First stop band of a dielectric stack of three layers

An infinite stack of period 1 has thicknesses d = 0.1, 0.2 and 0.7 and permittivities ε = 2, 4 and 2.25. Let ν be the period over the vacuum wavelength, and λ = (2πν)². At normal incidence −(p u′)′ = λ w u, with p = 1 and w = ε. Bound the edges ν₁ and ν₂ of the first gap.

Bounds are rounded outwards (lower ones down, upper ones up). Percentages come from the printed numbers, and those after “at least” are rounded down.

The edges are the two lowest antiperiodic eigenvalues λⱼ = 1/xⱼ, and by Hadamard's theorem the period's transfer matrix has (2 + tr T)/4 = Π(1 − λxⱼ). A layer with r = d/p, m = wd and φ² = λrm multiplies (u, pu′) by [[cos φ, r sin φ/φ], [−λm sin φ/φ, cos φ]]. The running product T is a power series with exact rational coefficients, shown here cut short and rounded:

through layer | r | m | T₁₁ | T₁₂ | T₂₁ | T₂₂
1 | 0.1 | 0.2 | 1 − 0.01λ + 1.6667×10⁻⁵λ² | 0.1 − 0.00033333λ | −0.2λ + 0.00066667λ² | 1 − 0.01λ + 1.6667×10⁻⁵λ²
2 | 0.2 | 0.8 | 1 − 0.13λ + 0.0030833λ² | 0.3 − 0.015667λ | −λ + 0.046λ² | 1 − 0.17λ + 0.0042833λ²
3 | 0.7 | 1.575 | 1 − 1.3813λ + 0.28622λ² | 1 − 0.42867λ | −2.575λ + 1.0914λ² | 1 − 1.1938λ + 0.26014λ²

The full, unrounded product has
(2 + tr T)/4 ≈ 1 − 0.64375 λ + 0.136589 λ² − 0.0115522 λ³ + 0.000522861 λ⁴ − 1.47195×10⁻⁵ λ⁵ + …

The xⱼ are the Green's operator's eigenvalues, all positive, and Newton's identities give its traces sₙ = Σ xⱼⁿ:
s₁ = Σr Σm/4 = 1×2.575/4 = 0.64375
s₂ ≈ 0.64375 s₁ − 0.136589 × 2 ≈ 0.141236
s₃ ≈ 0.64375 s₂ − 0.136589 s₁ + 0.0115522 × 3 ≈ 0.0376481
s₄ ≈ 0.64375 s₃ − 0.136589 s₂ + 0.0115522 s₁ − 0.000522861 × 4 ≈ 0.0102900
s₅ ≈ 0.64375 s₄ − 0.136589 s₃ + 0.0115522 s₂ − 0.000522861 s₁ + 1.47195×10⁻⁵ × 5 ≈ 0.00285046

Since x₁ ≤ s₁, ν₁ ≥ 0.198 (Lyapunov, Krein). The ratio sₙ/sₙ₋₁ bounds x₁ from below, being a weighted mean of the xⱼ. Likewise the roots of (s₃ − xs₂)(s₅ − xs₄) = (s₄ − xs₃)² are Ritz values, and bound x₁ and x₂ from below. From these s₂ to s₅, x² − 0.42262x + 0.039798 ≈ 0, so x₁ ≥ 0.28098 and x₂ ≥ 0.141. Each leaves less of s₅ for the other: x₁⁵ + x₂⁵ ≤ s₅, with x₂ ≤ x₁, gives x₁ ≤ 0.30851 and x₂ ≤ 0.256. The exact traces confirm all four. Without rounding, in terms of ν = 1/(2π√x), and ending at other traces, against a true gap of about 0.039227 (uncertified, from the roots of 2 + tr T):

last trace | ν₁ | ν₂ | share of the gap proved
1 | ≥ 0.198 | ≥ 0.280 | none
2 | [0.259, 0.340] | ≥ 0.308 | none
3 | [0.274, 0.309] | ≥ 0.308 | none
4 | [0.282, 0.304] | [0.311, 0.911] | 17.8%
5 | [0.286, 0.301] | [0.314, 0.423] | 33.1%
6 | [0.2916, 0.2952] | [0.324, 0.343] | 73.4%
7 | [0.29305, 0.29346] | [0.3310, 0.3337] | 95.7%
8 | [0.293218, 0.293258] | [0.33227, 0.33262] | 99.5%
9 | [0.2932341, 0.2932380] | [0.332439, 0.332481] | 99.9%

Nine traces take 23 ms and forbid 0.2932380 < ν < 0.332439, a band 13% as wide as its central frequency. By their upper bounds, the two edges supply at least 45% and 35% of s₁, and 67% and 31% of s₃. The travel time is Σ√(rm) ≈ 0.141 + 0.400 + 1.05, so Bragg's condition gives ν ≈ 0.314, inside the gap.